Masses 1, 2, 2, 4 and 10 with charges 3, 1, 1, 3 and 2 in a 3D trap, at coupling 0.2

In the 3D continuum (ħ = 1), with no exchange symmetry imposed,
H = p₁²/2 + p₂²/4 + p₃²/4 + p₄²/8 + p₅²/20 + 3r₁²/2 + r₂²/2 + r₃²/2 + 3r₄²/2 + r₅² + 0.6/r₁₂ + 0.6/r₁₃ + 1.8/r₁₄ + 1.2/r₁₅ + 0.2/r₂₃ + 0.6/r₂₄ + 0.4/r₂₅ + 0.6/r₃₄ + 0.4/r₃₅ + 1.2/r₄₅.
Bound the lowest energy E.

Final and intermediate bounds are rounded outwards (lower ones down, upper ones up), with their coefficients rounded in the safe direction. Gaps come from the printed bounds.

1. No repulsion. Dropping the positive repulsion leaves independent oscillators, so E ≥ (3/2)(√3 + √2/2 + √2/2 + √3/2 + √5/5) ≥ 6.689.

2. Tangents. By convexity in r², g/r ≥ 3g/(2d) − gr²/(2d³):
d = 1.7: 0.6/r₁₂ ≥ 0.5294 − 0.123r₁₂²/2
d = 1.7: 0.6/r₁₃ ≥ 0.5294 − 0.123r₁₃²/2
d = 1.5: 1.8/r₁₄ ≥ 1.8 − 0.534r₁₄²/2
d = 1.4: 1.2/r₁₅ ≥ 1.2857 − 0.438r₁₅²/2
d = 2: 0.2/r₂₃ ≥ 0.15 − 0.025r₂₃²/2
d = 1.5: 0.6/r₂₄ ≥ 0.6 − 0.178r₂₄²/2
d = 1.5: 0.4/r₂₅ ≥ 0.4 − 0.119r₂₅²/2
d = 1.5: 0.6/r₃₄ ≥ 0.6 − 0.178r₃₄²/2
d = 1.5: 0.4/r₃₅ ≥ 0.4 − 0.119r₃₅²/2
d = 1.3: 1.2/r₄₅ ≥ 1.3846 − 0.547r₄₅²/2
The potential is then at least 7.6791 + Σ Kᵢⱼrᵢ·rⱼ/2, with K = [1.782, 0.123, 0.123, 0.534, 0.438; 0.123, 0.555, 0.025, 0.178, 0.119; 0.123, 0.025, 0.555, 0.178, 0.119; 0.534, 0.178, 0.178, 1.563, 0.547; 0.438, 0.119, 0.119, 0.547, 0.777].

3. A sum of squares. For symmetric B and the mass matrix M, Σ ‖(∇ⱼ + (Br)ⱼ)ψ‖²/(2mⱼ) ≥ 0 says that the kinetic energy plus r·BM⁻¹Br/2 is at least (3/2)Σ Bᵢᵢ/mᵢ. B = [1.32, 0.06, 0.06, 0.27, 0.25; 0.06, 1.03, 0.01, 0.14, 0.11; 0.06, 0.01, 1.03, 0.14, 0.11; 0.27, 0.14, 0.14, 2.39, 0.55; 0.25, 0.11, 0.11, 0.55, 2.48] leaves
K − BM⁻¹B = [0.011525, 0.0004, 0.0004, −0.005875, 0.002275; 0.0004, 0.01479, 0.00499, −0.0007, 0.00027; 0.0004, 0.00499, 0.01479, −0.0007, 0.00027; −0.005875, −0.0007, −0.0007, 0.012225, −0.000925; 0.002275, 0.00027, 0.00027, −0.000925, 0.011735],
which is diagonally dominant, hence nonnegative. Dropping it, E ≥ 7.6791 + (3/2)(1.32 + 1.03/2 + 1.03/2 + 2.39/4 + 2.48/10) ≥ 12.472.

4. A Gaussian trial state. In exp(−r·Cr/20), ⟨pᵢ²⟩ = 0.15Cᵢᵢ, and each Cartesian component has the covariance 5C⁻¹. A component of rᵢⱼ has the variance σ² = 5(C⁻¹ᵢᵢ + C⁻¹ⱼⱼ − 2C⁻¹ᵢⱼ), and ⟨1/rᵢⱼ⟩ = √(2/π)/σ. Take C = [12, 1, 1, 4, 3; 1, 9, 0, 2, 1; 1, 0, 9, 2, 1; 4, 2, 2, 22, 6; 3, 1, 1, 6, 21], whose leading minors are 12, 107, 954, 19116, 363438, with C⁻¹ = [33030, −2268, −2268, −4734, −3150; −2268, 41440, 1058, −3240, −774; −2268, 1058, 41440, −3240, −774; −4734, −3240, −3240, 19197, −4500; −3150, −774, −774, −4500, 19116]/363438.
Kinetic energy: 0.075(12 + 9/2 + 9/2 + 22/4 + 21/10) = 2.145
Trap: (15/2)(3·33030 + 41440 + 41440 + 3·19197 + 2·19116)/363438 ≤ 5.7327
Repulsion: √(145375.2/π)·(0.6/√79006 + 0.6/√79006 + 1.8/√61695 + 1.2/√58446 + 0.2/√80764 + 0.6/√67117 + 0.4/√62104 + 0.6/√67117 + 0.4/√62104 + 1.2/√47313) ≤ 6.5702
So E ≤ 2.145 + 5.7327 + 6.5702 ≤ 14.448.

Result: 12.472 ≤ E ≤ 14.448. The gap is 25.5% of the trial energy's rise above step 1, 7.759.

Second case. With no exchange symmetry imposed,
H = p₁²/2 + p₂²/4 + p₃²/4 + p₄²/8 + p₅²/20 + 3r₁²/2 + r₂²/2 + r₃²/2 + 3r₄²/2 + r₅² + 1.5/r₁₂ + 1.5/r₁₃ + 4.5/r₁₄ + 3/r₁₅ + 0.5/r₂₃ + 1.5/r₂₄ + 1/r₂₅ + 1.5/r₃₄ + 1/r₃₅ + 3/r₄₅.

1. No repulsion. Dropping the positive repulsion leaves independent oscillators, so E ≥ (3/2)(√3 + √2/2 + √2/2 + √3/2 + √5/5) ≥ 6.68.

2. Tangents. By convexity in r², g/r ≥ 3g/(2d) − gr²/(2d³):
d = 2: 1.5/r₁₂ ≥ 1.125 − 0.188r₁₂²/2
d = 2: 1.5/r₁₃ ≥ 1.125 − 0.188r₁₃²/2
d = 1.8: 4.5/r₁₄ ≥ 3.75 − 0.772r₁₄²/2
d = 1.8: 3/r₁₅ ≥ 2.5 − 0.515r₁₅²/2
d = 2: 0.5/r₂₃ ≥ 0.375 − 0.063r₂₃²/2
d = 2: 1.5/r₂₄ ≥ 1.125 − 0.188r₂₄²/2
d = 2: 1/r₂₅ ≥ 0.75 − 0.125r₂₅²/2
d = 2: 1.5/r₃₄ ≥ 1.125 − 0.188r₃₄²/2
d = 2: 1/r₃₅ ≥ 0.75 − 0.125r₃₅²/2
d = 1.7: 3/r₄₅ ≥ 2.647 − 0.611r₄₅²/2
The potential is then at least 15.272 + Σ Kᵢⱼrᵢ·rⱼ/2, with K = [1.337, 0.188, 0.188, 0.772, 0.515; 0.188, 0.436, 0.063, 0.188, 0.125; 0.188, 0.063, 0.436, 0.188, 0.125; 0.772, 0.188, 0.188, 1.241, 0.611; 0.515, 0.125, 0.125, 0.611, 0.624].

3. A sum of squares. B = [1.11, 0.11, 0.11, 0.46, 0.33; 0.11, 0.89, 0.05, 0.14, 0.1; 0.11, 0.05, 0.89, 0.14, 0.1; 0.46, 0.14, 0.14, 1.95, 0.65; 0.33, 0.1, 0.1, 0.65, 1.95] leaves
K − BM⁻¹B = [0.02901, −0.0052, −0.0052, 0.0003, −0.0014; −0.0052, 0.0207, 0.0005, −0.00315, −0.00055; −0.0052, 0.0005, 0.0207, −0.00315, −0.00055; 0.0003, −0.00315, −0.00315, 0.016925, 0.001575; −0.0014, −0.00055, −0.00055, 0.001575, 0.019225],
which is diagonally dominant, hence nonnegative. Dropping it, E ≥ 15.272 + (3/2)(1.11 + 0.89/2 + 0.89/2 + 1.95/4 + 1.95/10) ≥ 19.29.

4. A Gaussian trial state. Take C = [10, 2, 1, 5, 4; 2, 8, 0, 1, 1; 1, 0, 10, 2, 0; 5, 1, 2, 18, 8; 4, 1, 0, 8, 15], whose leading minors are 10, 76, 752, 11485, 126043, with C⁻¹ = [15834, −3280, −973, −3052, −2376; −3280, 16600, 313, 75, −272; −973, 313, 13043, −1707, 1149; −3052, 75, −1707, 10061, −4557; −2376, −272, 1149, −4557, 11485]/126043.
Kinetic energy: 0.075(10 + 8/2 + 10/2 + 18/4 + 15/10) = 1.875
Trap: (15/2)(3·15834 + 16600 + 13043 + 3·10061 + 2·11485)/126043 ≤ 7.754
Repulsion: √(50417.2/π)·(1.5/√38994 + 1.5/√30823 + 4.5/√31999 + 3/√32071 + 0.5/√29017 + 1.5/√26511 + 1/√28629 + 1.5/√26518 + 1/√22230 + 3/√30660) ≤ 13.829
So E ≤ 1.875 + 7.754 + 13.829 ≤ 23.46.

Result: 19.29 ≤ E ≤ 23.46. The gap is 24.9% of the trial energy's rise above step 1, 16.78.